A two-dimensional donor with Rashba and Dresselhaus couplings, in a Zeeman field

In effective atomic units, H = ½p² + 0.75σ_xp_y − 0.25σ_yp_x − 2σ_z − 1/r, with Pauli matrices σ. The Rashba and Dresselhaus constants are 0.5 and 0.25, with x along [110]. Enclose E, the lowest level with J_z = L_z + σ_z/2 ≡ 1/2 mod 2, in the 2D continuum.

Bounds, including intermediate ones, are rounded outwards (lower ones down, upper ones up), and each ε up to which W ≥ 0 is proved is rounded down. Gaps and percentages come from the printed numbers.

Without the attraction, H₀ has the lowest band ½p² − √((0.75p_y)² + (0.25p_x)² + 2²). At its minimum the spin lies along the field, and the energy is E₀ = −2.

Absorbing the coupling into a matrix gauge field costs at most (0.0625 + 0.5625)/2, so the diamagnetic inequality gives E ≥ −2 − 0.3125 − 2 = −4.3125. Giving 0.395p² to the attraction puts its lowest level in this sector, n = 1/2, at −2/0.79. Then the band of H₀ − 0.395p² starts at −0.75²/0.42 − 0.21·2²/1.125 ≥ −2.086. Together, E ≥ −4.618. From above, the trial function e^(−λr) with n, m, spin = 1/2, 0, ↑ has ⟨H⟩ = 0.5λ² − 2λ − 2, and λ = 2 gives E ≤ −4.

To prove E ≥ ε, show that H − ε has no negative eigenvalue. For a share t of the kinetic energy, write H − ε = [t(p² + λ²)/2 − 1/r] + W. The bracket is diagonal in the Sturmians, which are Coulomb functions with the common exponent λ and ⟨1/r⟩ = 1. Its entries are tλn − 1, with n = radial nodes + |m| + ½, so only the first few are negative. If W ≥ 0, then W ≥ WP(PWP)⁻¹PW for any projector P (Aronszajn), and with P on a few Sturmians that leaves a finite matrix. For one function φ, with w = ⟨s, Wφ⟩ on each Sturmian s, the determinant changes sign, so that one negative eigenvalue is lifted, if ⟨φ, Wφ⟩ + Σw²/(tλn − 1) < 0. Sturmians left out of a table have w = 0.

Take t = 0.71, λ = 2.5 and ε = −4.226. Then the band of H₀ − 0.355p² starts at −2. That is at least ε + tλ²/2 = −2.00725, so W ≥ 0. For the single Sturmian φ with n, m, spin = 1/2, 0, ↑,
  Wφ = [0.3625/r + 1.101 + 0.75σ_xp_y − 0.25σ_yp_x − 2σ_z]φ.
The table has each operator's element between s and φ at λ = 1. By scaling, w is their sum with the weights 1.101/2.5 = 0.4404, 0.75, −0.25 and −2/2.5 = −0.8, plus 0.3625 for s = φ.
s (n, m, spin) | overlap | σ_xp_y | σ_yp_x | σ_z | w | tλn − 1 | w²/(tλn − 1)
1/2, 0, ↑ | 1/2 | 0 | 0 | 1/2 | 0.18270 | −0.1125 | −0.29670
3/2, 0, ↑ | −1/2 | 0 | 0 | −1/2 | 0.17980 | 1.6625 | 0.019445
3/2, 1, ↓ | 0 | √2/4 | −√2/4 | 0 | 0.35355 | 1.6625 | 0.075187
3/2, −1, ↓ | 0 | −√2/4 | −√2/4 | 0 | −0.17678 | 1.6625 | 0.018798
The last column and ⟨φ, Wφ⟩ = 0.18270 add up to −5.7e-4 < 0. That lifts the bracket's only negative entry, so E ≥ −4.226.

A mixture φ = Σ c·s does better, at t = 0.47, λ = 3 and ε = −4.17. Then the band of H₀ − 0.235p² starts at −2. That covers ε + tλ²/2 = −2.055. With ⟨X⟩ for ⟨s, Xφ⟩ at λ = 3,
  w = ⟨s, Wφ⟩ = 1.59·n·c − 0.33⟨1⟩ + 0.75⟨σ_xp_y⟩ − 0.25⟨σ_yp_x⟩ − 2⟨σ_z⟩.
s (n, m, spin) | c | ⟨1⟩ | ⟨σ_xp_y⟩ | ⟨σ_yp_x⟩ | ⟨σ_z⟩ | w | tλn − 1 | w²/(tλn − 1)
1/2, 0, ↑ | 20 | 3.833 | −1.061 | 0.3536 | 3.833 | 6.085 | −0.295 | −125.5
3/2, 0, ↑ | −3 | −4.833 | 0 | 0 | −4.833 | 4.106 | 1.115 | 15.12
3/2, 1, ↓ | −2 | −1.000 | 7.071 | −7.071 | 1.000 | 0.6310 | 1.115 | 0.36
3/2, −1, ↓ | 1 | 0.5000 | −7.071 | −7.071 | −0.5000 | −0.3155 | 1.115 | 0.089
5/2, 0, ↑ | 0 | 1.000 | 1.061 | −0.3536 | 1.000 | −1.446 | 2.525 | 0.83
5/2, 1, ↓ | 0 | 0.57735 | −1.8371 | 1.8371 | −0.57735 | −0.8729 | 2.525 | 0.30
5/2, −1, ↓ | 0 | −0.2887 | 1.837 | 1.837 | 0.2887 | 0.4364 | 2.525 | 0.075
5/2, 2, ↑ | 0 | 0 | −1.732 | −1.732 | 0 | −0.8660 | 2.525 | 0.30
5/2, −2, ↑ | 0 | 0 | −0.8660 | 0.8660 | 0 | −0.8660 | 2.525 | 0.30
Here Σ cw = 107.8 and the last column sums to −108.1. Their total is negative, so E ≥ −4.17.

Now P takes all Sturmians with n ≤ N. The upper bound is Rayleigh–Ritz's in the same shells, with its own λ, and both are checked in interval arithmetic.
N | functions | λ | t | lower | upper | gap/binding | seconds, given λ
1/2 | 1 | 2.4 | 0.76 | −4.215 | −4.00 | 0.10 | 0.009
3/2 | 4 | 2.6 | 0.63 | −4.14042 | −4.1370 | 0.0016 | 0.009
5/2 | 9 | 2.6 | 0.63 | −4.139725 | −4.139585 | 6.5e-5 | 0.009
9/2 | 25 | 2.6 | 0.63 | −4.139671424 | −4.139671377 | 2.2e-8 | 0.01
The binding energy obeys 2.139671377 ≤ E₀ − E ≤ 2.139671424, and relative gaps use its lower end. The earlier lower bounds fall short of the best upper one by 8.1% (diamagnetic inequality), 22% (shared kinetic energy), 4.0% (one-function projection) and 1.4% (mixture).

Perturbation theory from −2 adds −2 at first order, and −0.3125 (|m| = 1) at second order. Its total, −4.313, is below the best lower bound by 8.1% of the binding energy.

At N = 5/2 and λ = 2.6, a small t leaves more Sturmians with tλn < 1, and a large t makes W ≥ 0 fail sooner:
t | 1/(tλ) | W ≥ 0 is proved up to ε = | lower
0.06 | 6.41 | −2.203 | none found
0.2 | 1.92 | −2.676 | −4.14055
0.3 | 1.28 | −3.014 | −4.14003
0.63 | 0.611 | −4.130 | −4.139725
0.81 | 0.475 | −4.894 | −4.894

The best Ritz function's moments (uncertified), with the first trial's in brackets, are ⟨1/r⟩ ≈ 4.14 (4.00), ⟨r⟩ ≈ 0.477 (0.500), ⟨σ_xp_y⟩ ≈ −0.350 (0), ⟨σ_yp_x⟩ ≈ 0.107 (0) and ⟨σ_z⟩ ≈ 0.963 (1.00). The weights of abs(m) = 0, 1 and 2 are 0.9810, 0.0184 and 5.9e-4.

Varying the Zeeman field:
Zeeman field | E₀ | binding at least | at most
0 | −9/32 | 2.0257 | 2.0258
1 | −1 | 2.1907 | 2.1908
2 | −2 | 2.1396 | 2.1397
4 | −4 | 2.0920 | 2.0921
8 | −8 | 2.0556 | 2.0557
So the binding energy isn't monotonic in it.

The sector's lowest level of H + gσ_z is concave in g, and its slope is the mean ⟨σ_z⟩. So the chords between lower bounds at ±g and E ≤ −4.139671377 enclose that mean.
g | lower at g | lower at −g | mean ≥ | ≤
0.6 | −3.566233330 | −4.720685284 | 0.955 | 0.969
0.06 | −4.081922197 | −4.197494253 | 0.9624 | 0.9638
0.006 | −4.133893128 | −4.145450456 | 0.96304 | 0.96318